The one-dimensional exponential model of Be⁺

Three electrons on a continuous line repel by w(r) = exp(−r/2), in atomic units. A nucleus of charge 4 attracts each with v(x) = −4 exp(−|x|/2). E is the lowest doublet, and E′ the second doublet.

Bounds, including those on v and orbital energies, are rounded outwards (lower ones down, upper ones up). Gaps come from the printed numbers.

Cutting the line at ±13 with Neumann conditions can only lower E, and v ≥ −0.007 outside. With one, two or three electrons out there, their repulsion dropped and the rest bounded as below, the energy is at least −5.004 − 0.007 = −5.011, −2.861 − 2 × 0.007 = −2.875 or −3 × 0.007 = −0.021. So a lower bound for |x| < 13 holds on the whole line, up to −5.011.

At the nucleus, v(0) = −4. Inside the cuts, orbitals 1 to 8 have energies of at least −2.861, −1.620, −0.999, −0.550, −0.277, −0.101, −0.024, 0.013. Dropping w gives E ≥ −2 × 2.861 − 1.620 = −7.342.

A preliminary trial state gives E ≤ −5.65. Bazley's inequality w ≥ P[P(w + c)⁻¹P]⁻¹P − c holds for any projection P and shift c > 0. If P keeps the orbital products with energy under the cutoff −5.65 + 3c, all others stay at or above −5.65, and a finite matrix gives the bound. Projected singly, the pairs in the orbitals (1,1,2), even or odd under exchange, would trade means for harmonic means:
pair | number | ⟨w⟩ | 1/⟨1/(w + 0.2)⟩ − 0.2
(1,1) even | 1 | 0.730 | 0.692
(1,2) odd | 1.5 | 0.562 − 0.084 ≈ 0.478 | 0.440
(1,2) even | 0.5 | 0.562 + 0.084 ≈ 0.646 | 0.589
First order is about −7.342 + 0.730 + 1.5 × 0.478 + 0.5 × 0.646 ≈ −5.572. The cutoff −5.05 keeps 15 doublets and gives −5.686. The best trial state's main configurations in the first eight orbitals have these uncertified weights.
orbitals | energy | in that matrix's lowest state | in the best trial state (hard-wall orbitals)
(1,1,2) | −2 × 2.861 − 1.620 = −7.342 | 0.9305 | 0.9217
(1,1,4) | −2 × 2.861 − 0.550 = −6.272 | 0.0530 | 0.0587
(1,2,3) | −2.861 − 1.620 − 0.999 = −5.480 | 0.0154 | 0.0171
(1,1,6) | −2 × 2.861 − 0.101 = −5.823 | 0.0007 | 0.0008
(1,2,5) | −2.861 − 1.620 − 0.277 = −4.758 | left out | 0.0004
(1,1,8) | −2 × 2.861 + 0.013 = −5.709 | 0.0001 | 0.0002
(2,2,4) | −2 × 1.620 − 0.550 = −3.790 | left out | 0.0002
all others | – | 0.0003 | 0.0009

Rayleigh–Ritz with walls at ±13 gives upper bounds, and gaps are relative to w's effect, 1.69.
c | cutoff | Neumann states | lower | upper | gap | time
0.2 | −5.05 | 15 | −5.686 | −5.649 | 2.2% | 0.11 s
0.5 | −4.15 | 39 | −5.665 | −5.650 | 0.89% | 0.13 s
1 | −2.65 | 163 | −5.6569 | −5.6524 | 0.27% | 0.21 s
1.5 | −1.15 | 477 | −5.6550 | −5.6529 | 0.12% | 0.49 s
2 | 0.35 | 1166 | −5.6543 | −5.6530 | 0.077% | 2.0 s
So −5.6543 ≤ E ≤ −5.6530. Removing electrons in turn (the least spin is lowest, by Lieb–Mattis) leaves Be²⁺ in [−5.00385, −5.00378], costing 0.64915 to 0.65052, then Be³⁺ in [−2.86084, −2.86083], costing 2.14294 to 2.14302.

The same method encloses the other state.
state | bound without w (inside the cuts) | main orbitals and weight | lower | upper | minus E
second doublet | −6.721 | (1,1,3), 82% | −5.3025 | −5.3013 | [0.3505, 0.3530]

Heavier nuclei give:
nuclear charge | E | E′ − E
5 | [−7.7429, −7.7414] | [0.5129, 0.5167]
6 | [−9.9050, −9.9032] | [0.6644, 0.6677]
8 | [−14.37708, −14.37615] | [0.94205, 0.94379]